Zero-range trimers of two neutrons in a spin singlet and a ¹⁷B core

Two neutrons in a spin singlet and a ¹⁷B core are at rest in the continuum, with orbital angular momentum L = 0. Units are MeV and fm, with ħ²/2m = 20.74 and 1.23. The n–¹⁷B and n–n pairs have zero-range s-wave forces, which act only while the third particle's wave number q is below Λ = 2. The scattering length is a₁ = −3, −10, −100, ∞, 50, 15 or 6 for the first, with a₂ = −18.7. Enclose the trimers' energies E = −B.

Bounds and ranges are rounded outwards (lower ends down, upper ends up), with λ and each entry of Schur's maximum rounded up. Percentage excesses come from the printed bounds.

Counting levels. Below the dimer threshold, the number of levels under −B equals the number of eigenvalues above 1 of the Skorniakov–Ter-Martirosian kernel K(q, q′) on 0 < q < Λ (Birman–Schwinger). With k = ħ²/2m, a pair ij and its spectator l have kinetic energy κp² + νq², where κ = kᵢ + kⱼ and ν = kₗ + kᵢkⱼ/κ, and d(q) is the pair's inverse scattering amplitude. Passing a particle k from a pair κ to a pair κ′ contributes w/(π sin φ) times the Legendre function Q₀(z) = artanh(1/z), where sin φ = k/√(κκ′) and w counts the exchanges:
n–¹⁷B has κ = 21.97 and ν ≈ 21.90, so d₁(q) = √(0.9969q² + 0.04552B) − 1/a₁;
n–n has κ = 41.48 and ν = 11.6, so d₂(q) = √(0.2797q² + 0.02411B) − 1/a₂;
w = 1 and sin φ ≈ 0.05599 give K₁₁ ≈ 5.686 Q₀[(21.97q² + 21.97q′² + B)/(2.46qq′)]/√(d₁(q) d₁(q′));
w = √2 and sin φ ≈ 0.6870 give K₁₂ ≈ 0.6552 Q₀[(41.48q² + 21.97q′² + B)/(41.48qq′)]/√(d₁(q) d₂(q′)).
K is symmetric, and its other blocks vanish. These decimals are rounded, and everything is calculated from the unrounded κ, ν and sin φ.

Scale invariance. At B = 1/a = 0 and without the cut-off, each block multiplies q^(is − 1/2) by 2w sinh(φs)/[s sin 2φ cosh(πs/2)], with q measured in units of √κ. At s = 0 these form the matrix [1.0021, 2.1456; 2.1456, 0], whose top eigenvalue is at most λ = 2.705. It falls to 1 at s₀ ∈ [1.11362, 1.11363], so when every a is infinite there is an Efimov tower, with energy ratios tending to exp(2π/s₀) ≈ 282. Since Q₀ is positive and falls as B grows, Schur's test rules out levels below −B if d(q) ≥ λq√(ν/κ) for all q < Λ. Take a₁ = −100. The worst q is Λ, so B ≤ max of κ(λΛ√(ν/κ) + 1/a)² − νΛ², that is of 552 and 281.

Sharper tests. A trace of K² or K⁴ below 1 also excludes levels. For two-sided bounds, K is interpolated at n Gauss points on each of about 6 panels (more at shallower depths). Analyticity bounds the error in the Hilbert–Schmidt norm by a δ ∝ 3⁻ⁿ, and no eigenvalue moves by more. For the lowest level:
test | B ≥ | B ≤ | its excess over the best lower bound | time
Schur's test | – | 552 | 13317% | <0.01 s
tr K² < 1 | – | 7.56 | 84% | 0.06 s
tr K⁴ < 1 | – | 4.70 | 14% | 0.07 s
n = 7, δ ≈ 0.068 | 1.9 | 5.9 | 43% | 0.1 s
n = 10, δ ≈ 0.0025 | 4.06 | 4.17 | 1.4% | 0.1 s
n = 14, δ ≈ 3.1×10⁻⁵ | 4.1134 | 4.1148 | 0.017% | 0.1 s
n = 19, δ ≈ 1.3×10⁻⁷ | 4.114091 | 4.114106 | 0.00036% | 0.2 s
At that level K's largest eigenvalues in size are about 1.000, −0.617, 0.189, −0.125 and 0.039; all but the 1 are slack in the traces. The leading eigenvector is 62% n–¹⁷B and 38% n–n. As the depth below threshold shrinks, the three highest eigenvalues rise (uncertified; the trace runs over all, unrounded):
depth | first | second | third | tr K²
400 | 0.0440 | 0.00021 | 1.5×10⁻⁶ | 0.002707
40 | 0.3852 | 0.0230 | 0.00177 | 0.2053
4 | 1.007 | 0.1926 | 0.0395 | 1.456
0.4 | 1.457 | 0.4789 | 0.1538 | 3.276
0.04 | 1.678 | 0.7283 | 0.3014 | 4.714
0.0004 | 1.773 | 0.9155 | 0.4763 | 5.759
4×10⁻⁶ | 1.775 | 0.9255 | 0.4939 | 5.839

The spectrum, with n = 19 (14 for the last column) and up to five levels. Depths are measured from the threshold.
a₁ | threshold B | depths of the levels | any other is shallower than
−3 | 0 | [1.292, 1.293] | 9×10⁻⁸
−10 | 0 | [3.163, 3.164] | 9×10⁻⁸
−100 | 0 | [4.114, 4.115] | 9×10⁻⁸
∞ | 0 | [4.228, 4.229]; [0.001383, 0.001384] | 9×10⁻⁸
50 | 0.008788 | [4.453, 4.454]; [0.008215, 0.008216] | 9×10⁻⁷
15 | 0.09764 | [4.938, 4.939]; [0.006511, 0.006512] | 1×10⁻⁵
6 | 0.6103 | [5.794, 5.795] | 6×10⁻⁵
At a₁ = −3, −10 and −100 the trimer is Borromean, as no pair binds.